A strict-correlation bound on the ground state of five electrons hopping on 12 sites of a diamond lattice

A finite lattice model has five spin-polarized electrons, at most one per site. With coordinates in units of 1/√3, the sites are A (0,3,0), B (1,2,1), C (2,3,2), D (6,3,2), E (3,2,3), F (1,4,3), G (5,4,3), H (2,1,4), J (4,3,4), K (3,0,5), L (5,2,5), M (3,4,5). The Coulomb pair energy 100/r is rounded to w = 100, 61, 52, 43, 40, 35, 33, 31, 29, 27, 26, 24 at squared distances r² = 1, 8/3, 11/3, 16/3, 19/3, 8, 9, 32/3, 35/3, 40/3, 43/3, 17. An attraction −w to each of J and M (−140 on the site itself) gives the rounded site energies v = A −60, B −75, C −113, D −101, E −161, F −113, G −161, H −113, J −240, K −95, L −161, M −240. With n_i counting the particles on site i, the Hamiltonian is Ĥ = T + Σ v_i n_i + W, where W is the total repulsion and T hops with amplitude −t = −30 along the bonds AB, BC, CE, CF, DG, EH, EJ, GJ, HK, JL, JM. E₀ is its lowest eigenvalue.

Bounds are rounded outwards (lower ones down, upper ones up). Gaps come from the printed numbers.

The pair energies are
    B   C  D   E   F   G   H   J   K   L   M
A 100  61 27  40  52  29  35  31  26  24  29
B     100 33  61  61  35  52  40  35  31  35
C         43 100 100  52  61  61  40  40  52
D             52  33 100  35  61  33  52  40
E                 61  61 100 100  61  61  61
F                     43  52  52  35  35  61
G                         40 100  35  61  61
H                             61 100  52  52
J                                 52 100 100
K                                     61  43
L                                         61

Upper bounds. Without hopping, the best configuration (list of occupied sites) is AEGLM, with repulsion 40 + 29 + 24 + 29 + 61 + 61 + 61 + 61 + 61 + 61 = 488 and site energy −783, so E₀ ≤ −295. A trial vector from diagonalizing 792 states gives E₀ ≤ −429.17, with ⟨n⟩ = A 0.42, B 0.37, C 0.18, D 0.40, E 0.24, F 0.06, G 0.57, H 0.42, J 0.45, K 0.34, L 0.58, M 0.97. Gaps are relative to the 134.17 that hopping gains.

Lower bounds. For any potential u, Ĥ = (T + Σ (v_i + u_i) n_i) + (W − Σ u_i n_i). The first part describes free fermions, and is at least the sum of its lowest filled levels, which are rounded down here. The second is classical, and is at least its minimum over the 792 configurations.
1. Take u = 0. The filled levels sum to −283.66 − 225.71 − 185.97 − 168.59 − 147.47 = −1011.40. The classical minimum is 378, at ADFKL. So E₀ ≥ −633.40 (gap 152%).
2. Take u = −v, which leaves bare hopping. The filled levels sum to −69.76 − 51.55 − 37.55 − 23.83 − 20.00 = −202.69. The classical minimum is 488 − 783 = −295, at AEGLM. So E₀ ≥ −497.69 (gap 51%).
3. Take the mean field of the trial occupations, Σ_{j≠i} w_ij ⟨n_j⟩, rounded and shifted: u = (0, 47, 112, 57, 151, 83, 92, 83, 178, 55, 80, 52). The filled levels sum to −195.93 − 114.69 − 85.88 − 83.93 − 74.14 = −554.57. The classical minimum is 435 − 420 = 15, at BDFJK. So E₀ ≥ −539.57 (gap 82%).
4. Maximize over u, which is Kohn–Sham theory with the strictly correlated functional, and round: u = (0, 38, 90, 34, 124, 76, 87, 78, 175, 41, 93, 113). The filled levels sum to −146.66 − 110.41 − 95.93 − 85.80 − 80.34 = −519.14. The classical minimum is 471 − 400 = 71, at ADHJM (tied with 11 others). So E₀ ≥ −448.14 (gap 14%).

Before u is rounded, mixtures of the free ground states and of the classical minima share one density, A 0.41, B 0.35, C 0.22, D 0.45, E 0.30, F 0.06, G 0.55, H 0.35, J 0.47, K 0.35, L 0.53, M 0.96 (uncertified). The determinant of the filled levels is itself a trial state, with energy at most −425.0. The gap of 18.97 has two sources: the trial vector lies 3.00 above step 4's sum of levels and 15.97 above its classical minimum. Eight of the vector's likeliest configurations are
configuration | repulsion W | Σu | W − Σu above its minimum | probability
AGHLM | 444 | 371 | 2 | 0.057
BGHLM | 480 | 409 | 0 | 0.053
AEGLM | 488 | 417 | 0 | 0.043
BGKLM | 458 | 372 | 15 | 0.033
ADHJM | 471 | 400 | 0 | 0.033
AGHJM | 538 | 453 | 14 | 0.033
BEGLM | 528 | 455 | 2 | 0.031
BDHJM | 509 | 438 | 0 | 0.030

Changing the hopping, with u optimized anew and each gap relative to that hopping's gain:
t | E₀ ≥, with u = 0 | E₀ ≥, best u | E₀ ≤ | gap
2 | −585.3 | −301.34 | −296.77 | 258%
5 | −586.5 | −314.02 | −305.01 | 90%
20 | −606.9 | −391.35 | −374.58 | 21%
30 | −633.4 | −448.14 | −429.17 | 14%
50 | −732.9 | −565.40 | −544.24 | 8.5%
200 | −1636.3 | −1531.59 | −1502.95 | 2.4%